Certified bond orders and spin densities of the cation of oxazole in the Pariser–Parr–Pople model

The neutral parent is C₃H₃NO, with the SMILES c1cocn1. Its five heavy atoms, numbered in that order, have one π orbital each, and the five bonds are 1–2–3–4–5 and 1–5. The Hamiltonian is H = −t Σ hᵢⱼ + Σ εᵢnᵢ + U Σ nᵢ↑nᵢ↓ + Σ Vᵢⱼ(nᵢ − zᵢ)(nⱼ − zⱼ), where hᵢⱼ = Σσ (c†ᵢσ cⱼσ + h.c.) hops along a bond. Here t = 2.4 eV and U = 11.13 eV. The site energy εᵢ is −12 eV on oxygen 3, −2 eV on nitrogen 5, and 0 elsewhere. The core charge zᵢ is 2 on atom 3, and 1 elsewhere. The geometry is idealized as flat, with bonds of 1.4 Å and regular rings. The last sum has each pair of atoms once. At r Å apart, Vᵢⱼ is the Mataga–Nishimoto form U/(1 + Ur/14.4) rounded to 0.01 eV, which at the shortest distances gives 5.35 eV at 1.40 Å and 4.05 eV at 2.265 Å.

Consider the lowest state of this finite lattice model with five π electrons and total spin S = Sᶻ = 1/2, or the equal mixture if there are several. We bound its expectation values of 12 local operators X, such as h₁₅, Sᶻ₂, n₂↑n₂↓ and S₁·S₅. A bond's order is ⟨hᵢⱼ⟩/2.

Bounds are rounded outwards (lower ones down, upper ones up, after a tiny safety margin that can shift even round values). Ratios and percentages come from the printed numbers.

The Hückel levels are −12.935, −4.557, −1.707, 1.854 and 3.344 eV, so five free electrons leave an open shell, with one in the orbital at −1.707 eV. Atom by atom, the frontier orbital is (0.51, 0.66, −0.04, −0.47, −0.29) at −1.707 eV. A numerical eigenvector of spin 1/2 over 100 determinants shows that the lowest doublet has ⟨H⟩ ≤ −24.8058 eV, against −24.1692 eV for the best determinant found, a correlation energy of 0.6366 eV. So that doublet's ⟨X⟩ lies between the least and greatest values over all moments that obey its ceiling on ⟨H⟩, make ⟨A†B⟩ a positive semidefinite matrix, and have ⟨A†Z⟩ = 0 for Z = Σnᵢ − 5 and the total Sᶻ − 1/2 and S⁺. A and B run over 1, cᵢσ, nᵢ, nᵢ↑nᵢ↓, cᵢ↑cᵢ↓ and the spins Sᵢ and the families below, together with adjoints, spin-rotated images and i ↔ j.

level | added | moments | ⟨H⟩ ≥ | room under the ceiling | room/correlation energy | seconds for all X
1 | nᵢ↓cᵢ↑ on the 5 atoms | 205 | −26.0464 | 1.2406 | 195% | 2.3
2 | c†c and cc on all 10 pairs (the D, Q and G conditions) | 595 | −24.8821 | 0.0763 | 12% | 41
3 | Sᶻᵢcⱼ↑ + S⁻ᵢcⱼ↓ on the 5 bonds; nᵢcⱼ↑ on the 5 bonds; c†ⱼ↓cᵢ↑cᵢ↓ on the 5 bonds | 1275 | −24.8359 | 0.0301 | 4.7% | 120
4 | stationarity conditions, ⟨[H, A†B]⟩ = 0, true of any eigenstate, for A and B of the form cᵢ↑ or nᵢ↓cᵢ↑ | 1315 | −24.8351 | 0.0293 | 4.6% | 110

Each end of each interval on ⟨X⟩ has its own verified certificate.

X | free electrons | level 1 | level 2 | level 3 | level 4 | trial state
h₁₂ | 1.055 | [0.11, 1.74] | [0.64, 1.06] | [0.709, 0.969] | [0.781, 0.897] | 0.831
h₁₅ | 1.244 | [0.09, 1.85] | [1.13, 1.54] | [1.222, 1.471] | [1.293, 1.398] | 1.370
h₂₃ | 0.548 | [−0.01, 1.72] | [0.74, 1.24] | [0.851, 1.166] | [0.956, 1.061] | 1.013
h₃₄ | 0.557 | [0.01, 1.71] | [0.69, 1.18] | [0.776, 1.087] | [0.881, 0.982] | 0.931
h₄₅ | 1.301 | [0.10, 1.83] | [0.81, 1.34] | [0.923, 1.256] | [1.019, 1.162] | 1.093
h₁₅ − h₁₂ | 0.189 | [−1.34, 1.52] | [0.21, 0.81] | [0.333, 0.704] | [0.430, 0.585] | 0.539
Sᶻ₂ | 0.215 | [−0.22, 0.46] | [0.169, 0.318] | [0.195, 0.291] | [0.224, 0.260] | 0.247
Sᶻ₃ | 0.001 | [−0.20, 0.30] | [−0.058, 0.016] | [−0.0467, −0.0011] | [−0.0343, −0.0121] | −0.0277
n₂↑n₂↓ | 0.033 | [−0.01, 0.33] | [0.017, 0.088] | [0.0281, 0.0726] | [0.0433, 0.0554] | 0.0481
n₃↑n₃↓ | 0.906 | [0.18, 0.93] | [0.517, 0.711] | [0.565, 0.688] | [0.611, 0.646] | 0.635
S₁·S₂ | −0.063 | [−0.65, 0.64] | [−0.164, 0.012] | [−0.119, −0.005] | [−0.093, −0.025] | −0.052
S₁·S₅ | −0.137 | [−0.66, 0.65] | [−0.384, −0.209] | [−0.352, −0.240] | [−0.317, −0.269] | −0.298

Level 2 proves that bond 1–5 has a higher order than 1–2 and that the interaction lowers ⟨S₁·S₅⟩. Level 3 proves that the spin density on atom 3 is negative. Level 4 proves that the interaction raises ⟨n₂↑n₂↓⟩. Subtracting level 4's intervals of h₁₅ and h₁₂ would give [0.396, 0.617], 1.43 times as wide as bounding the difference itself. Stationarity narrows the intervals by 40% for S₁·S₂ up to 73% for n₂↑n₂↓.

A worse trial state raises the ceiling. At level 3 the interval for h₁₂ then grows like this:

ceiling raised by | room | interval | width/√room
0 | 0.0301 | [0.709, 0.969] | 1.5
0.03 | 0.0601 | [0.658, 1.026] | 1.5
0.09 | 0.1201 | [0.588, 1.110] | 1.5
0.5 | 0.5301 | [0.331, 1.444] | 1.5

From the first row to the third, the width goes as the room to the power 0.50, near the ½ expected if the least energy at fixed ⟨X⟩ is quadratic in ⟨X⟩.